Free energy of the Ising antiferromagnet on the square lattice

The infinite square lattice has a site at each integer (x,y). Bonds join sites that differ by (1,0) or (0,1). Each site has a spin + or −, and δᵢⱼ is 1 for equal spins and 0 otherwise. The Boltzmann weight has a factor (2/3)^δᵢⱼ for each bond. Up to a shift of the energy's zero, that is H = −ΣJσᵢσⱼ with βJ = −0.203. Z sums these weights on a box of N sites with free boundaries. Bound p = lim (ln Z)/N, which is −βf per site.

Bounds are rounded outwards (lower ones down, upper ones up). Gaps and percentages come from the printed numbers.

The best product state found is uniform. By Gibbs–Bogoliubov, p is at least any state's entropy plus its mean log weight, here ln 2 + ln(2/3), so p ≥ 0.2876.

Order the sites by y, then x, and write the weight as a product of one factor W per site, which depends on that site and on a few earlier ones, its shield. Summing over the last site turns its W into a number R(shield), and so on backwards, so each site multiplies Z by between min R and max R. Moving a positive factor from some sites in one W to their translates in another leaves p unchanged, and can make R more even. Site 0 is the origin, and its shield is the first k of 1, 2, … = (−1,0), (0,−1), (1,−1), (2,−1), (3,−1), (−2,0), (4,−1), (−3,0), (5,−1), (−4,0), (6,−1), (−5,0), (7,−1). Shield states are listed up to reversing all spins.

With nothing moved, only the sites that interact with site 0 matter.
W = (2/3)^(δ₀₁ + δ₀₂), so R(++) = 4/9 + 1 = 13/9, R(+−) = 2×2/3 = 4/3.
Hence 4/3 ≤ e^p ≤ 13/9, and 0.287 ≤ p ≤ 0.368.

At k = 3, move factors from 1,2 to 0,3 and 2,3 to 1,0.
W = (2/3)^(δ₀₁ + δ₀₂) · (25/23)^(δ₀₃ − δ₁₂) · (60/61)^(δ₀₁ − δ₂₃), so R(+++) = 0.4444 + 0.9353 ≈ 1.380, R(++−) = 0.402 + 1 = 1.402, R(+−+) = 0.71276 + 0.66667 ≈ 1.379, R(+−−) = 0.6667 + 0.7367 ≈ 1.403.
Hence, rounding outwards, 1.379 ≤ e^p ≤ 1.404, and 0.321 ≤ p ≤ 0.340.

At k = 4, move factors from 1,2 to 0,3; 1,3 to 0,4 and 2,3 to 1,0.
W = (2/3)^(δ₀₁ + δ₀₂) · (25/23)^(δ₀₃ − δ₁₂) · (70/71)^(δ₀₄ − δ₁₃) · (53/54)^(δ₀₁ − δ₂₃), so R(++++) = 1.3952, R(+++−) = 1.3882, R(++−+) = 0.3957 + 1 = 1.3957, R(++−−) = 0.4013 + 0.9859 = 1.3872, R(+−++) = 1.3874, R(+−+−) = 1.3880, R(+−−+) = 1.3956, R(+−−−) = 1.3946.
Hence, rounding outwards, 1.3872 ≤ e^p ≤ 1.3957, and 0.3272 ≤ p ≤ 0.3334.

Next, arbitrary moved factors are optimized for each side separately, the lower one by a local search. The upper bound is then the Markov entropy decomposition, which replaces the entropy per site by that of a site given its shield. Gaps are relative to Δ = p − 0.2877, the gain over uniformly random states, which is 0.0425 at the midpoint of the best bounds.
k | shield states | p ≥ | p ≤ | gap/Δ | time
2 | 2 | 0.287 | 0.368 | 191% | 0.07 s
3 | 4 | 0.321 | 0.339 | 42% | 0.08 s
4 | 8 | 0.3284 | 0.3321 | 8.7% | 0.08 s
5 | 16 | 0.3288 | 0.3320 | 7.5% | 0.07 s
7 | 64 | 0.32991 | 0.33059 | 1.6% | 0.08 s
9 | 256 | 0.33017 | 0.33033 | 0.38% | 0.1 s
11 | 1,024 | 0.330227 | 0.330263 | 0.085% | 0.7 s
13 | 4,096 | 0.3302407 | 0.3302492 | 0.020% | 10 s

Adding (1,−1) at k = 3 divides the gap by 4.5, while adding (3,−1) at k = 5 removes 14% of it. The table's lower bounds first beat the product state's at k = 3. The Bethe approximation, 0.3285, lies 4.1% of Δ below the best lower bound. At k = 9, the upper bound is 0.368 with nothing moved, no better with one-site factors, 0.33035 with pairs, no better with triples and 0.33033 with four-site factors, as with all factors.

The local distribution that attains the k = 13 upper bound has, uncertified, ⟨δᵢⱼ⟩ = 0.391, against 0.500 in the product state. With the weight (2/3)^(δᵢⱼ) changed to w^(δᵢⱼ), w = 400/603 gives p ≤ 0.3263544 and w = 67/100 gives p ≤ 0.3341594. As p is convex in ln w, with slope 2⟨δᵢⱼ⟩, chords to p ≥ 0.3302407 prove 0.3896 ≤ ⟨δᵢⱼ⟩ ≤ 0.3929, averaged over bonds. For the entropy s = p − 2⟨δᵢⱼ⟩ ln(2/3) that means 0.6461 ≤ s ≤ 0.6489, out of ln 2 = 0.693.